Relaxation rate of a facilitated spin chain with a softened constraint

In equilibrium the sites of an infinite chain independently hold 0 or 1, with probabilities 1/2 and 1/2. Site i is redrawn at rate 1 if at least one of the sets {i + 1, i + 3} and {i − 1, i + 1, i + 2} holds only 1's, and at rate 1/20 otherwise. Bound the generator's gap Δ.

All bounds are rounded outwards (lower ones down, upper ones up). The percentage width comes from the printed bounds, as does the percentage after “at least”, which is rounded down.

Minus the generator is H = Σhᵢ, where hᵢ = g(1 − average over site i), and the rate g depends on the context, which is written with a dot for that site. Comparison with independent sites gives Δ ≥ 1/20.

On 2 free sites (in parentheses) between fixed ones, the slowest blocks of H are
0(00,01,10,11)000 (and 4 more with this spectrum): [[2,−1,−1,0], [−1,2,0,−1], [−1,0,2,−1], [0,−1,−1,2]]/40, eigenvalues 0, 1/20 (×2), 1/10
0(00,01,10,11)010 (and 4 more with this spectrum): [[2,−1,−1,0], [−1,21,0,−20], [−1,0,2,−1], [0,−20,−1,21]]/40, characteristic polynomial x(20x − 1)(800x² − 880x + 61), eigenvalues 0, 1/20, (22 − √362)/40, (22 + √362)/40
0(00,01,10,11)101: [[21,−20,−1,0], [−20,21,0,−1], [−1,0,21,−20], [0,−1,−20,21]]/40, eigenvalues 0, 1/20, 1, 21/20
0(00,01,10,11)110 (and 1 more with this spectrum): [[2,−1,−1,0], [−1,21,0,−20], [−1,0,21,−20], [0,−20,−20,40]]/40, characteristic polynomial x(40x − 21)(40x² − 63x + 4), eigenvalues 0, (63 − √3329)/80, 21/40, (63 + √3329)/80

On 3 free sites, the slowest blocks of H are
0(000,001,010,011,100,101,110,111)000 (and 1 more with this spectrum): [[3,−1,−1,0,−1,0,0,0], [−1,3,0,−1,0,−1,0,0], [−1,0,3,−1,0,0,−1,0], [0,−1,−1,3,0,0,0,−1], [−1,0,0,0,3,−1,−1,0], [0,−1,0,0,−1,3,0,−1], [0,0,−1,0,−1,0,3,−1], [0,0,0,−1,0,−1,−1,3]]/40, eigenvalues 0, 1/20 (×3), 1/10 (×3), 3/20
0(000,001,010,011,100,101,110,111)010 (and 1 more with this spectrum): [[3,−1,−1,0,−1,0,0,0], [−1,22,0,−20,0,−1,0,0], [−1,0,3,−1,0,0,−1,0], [0,−20,−1,22,0,0,0,−1], [−1,0,0,0,3,−1,−1,0], [0,−1,0,0,−1,22,0,−20], [0,0,−1,0,−1,0,3,−1], [0,0,0,−1,0,−20,−1,22]]/40, characteristic polynomial x(20x − 1)²(10x − 1)(800x² − 880x + 61)(800x² − 960x + 107), eigenvalues 0, 1/20 (×2), (22 − √362)/40, 1/10, (24 − √362)/40, …

Upper bounds. A test function Σₓe^(ikx)uₓ gives Δ ≤ f/S, its Dirichlet form over its variance, per site. Below, [w] is 1 where the string w occurs and 0 elsewhere. For u = [000] at k = 0, f sums probability × rate × |change|² over one direction of each move that contributes: 00(1→0)00 1/32 × 1/40 × 9; 00(1→0)01 1/32 × 1/40 × 4; 00(1→0)100 1/64 × 1/40 × 1; 00(1→0)101 1/64 × 1/2 × 1; 00(1→0)110 1/64 × 1/40 × 1; 00(1→0)111 1/64 × 1/2 × 1; 10(1→0)00 1/32 × 1/40 × 4; 10(1→0)01 1/32 × 1/40 × 1; 1(1→0)00 1/16 × 1/40 × 1. S is the Fourier sum of the covariances at all distances. The best few distinct bounds from each length of string, with k the best multiple of π/2 or π/3 for each u:
u | mean | covariance at distance 0, 1, … | k | S | f | Δ ≤
[0] | 1/2 | 1/4 | 0 | 1/4 | 111/1280 | 111/320
[00] | 1/4 | 3/16, 1/16 | 0 | 5/16 | 31/640 | 31/200
[10] | 1/4 | 3/16, −1/16 | π | 5/16 | 81/1280 | 81/400
[000] | 1/8 | 7/64, 3/64, 1/64 | 0 | 15/64 | 41/1280 | 41/300
[100] | 1/8 | 7/64, −1/64, −1/64 | π/2 | 9/64 | 33/1280 | 11/60
[0000] | 1/16 | 15/256, 7/256, 3/256, 1/256 | 0 | 37/256 | 13/640 | 26/185
[00000] | 1/32 | 31/1024, 15/1024, 7/1024, 3/1024, … | 0 | 83/1024 | 127/10240 | 127/830
[000000] | 1/64 | 63/4096, 31/4096, 15/4096, 7/4096, … | 0 | 177/4096 | 301/40960 | 0.171
Optimizing u on 2, 3, 7, 9 sites (2, 4, 64, 256 parameters, 0.4 s) gives Δ ≤ 0.155, 0.129, 0.0919, 0.0893 at k = 0.

Lower bounds. Let εₘ be the least nonzero level of m consecutive terms with the worst fixed boundary. Terms more than 3 apart commute, so their products are ≥ 0, and ‖h‖ ≤ 1. Squaring the block and adding its translates, as Knabe did, then gives Δ ≥ (mεₘ − 3²)/(m − 3), which no length below makes positive. More flexibly, a semidefinite program makes Σᵢⱼhᵢhⱼ/(m − |i − j|) − γΣhᵢ/m + Y⊗1 − 1⊗Y ≥ 0 on the block, where Y acts on the excited states of m − 1 terms, within each class of strings that they connect. Over all translates Y cancels and only distant products are missing, so H² ≥ γH and Δ ≥ γ.
m | largest matrix | εₘ ≥ | that boundary | unknowns in Y | γ | seconds
4 | 16 | 1/20 | 0…000 | 448 | fails (≈ −0.10) | 0.07
5 | 32 | 1/20 | 0…000 | 1920 | 0.0360 | 2
6 | 64 | 1/20 | 0…000 | 7936 | 0.0650 | 65
7 | 128 | 0.049999 | 0…000 | – | not run | 0.1
8 | 256 | 0.049999 | 0…000 | – | not run | 0.5

What mattered at m = 5. Each version of that inequality is limited by a worst block state (uncertified), whose products at distance 0, 1, … add up to about the best γ, in units of its energy. With Y = 0 it has 7, 58, 4, 3, 28% of its energy on successive terms, whereas Y forces equal shares.
version | % of its energy in the leading contexts | products by distance | γ
Y = 0 | 0·111: 40, 0·101: 17, 1·111: 8, 1·101: 7, the rest: 28 | 0.755, −0.163, 0.068, −0.955, 0.030 | none
no products beyond distance 3 | 0·111: 15, 0·101: 13, 0·100: 9, 0·010: 7, the rest: 56 | 0.452, −0.176, 0.039, −0.342 | none
full | 0·101: 14, 0·111: 13, 0·100: 11, 0·000: 9, the rest: 53 | 0.3902, −0.1183, 0.0334, −0.3016, 0.0324 | 0.0360

So 0.0650 ≤ Δ ≤ 0.0893, a width of 27% of the upper bound. The level ε₈ ≤ 0.050001, with ≈0, ≈0, ≈0, ≈0, ≈0, ≈0, 29, 71% of its energy on successive terms (averaged over its degenerate states), lies at least 23% below Δ: the ends put it inside the bulk gap.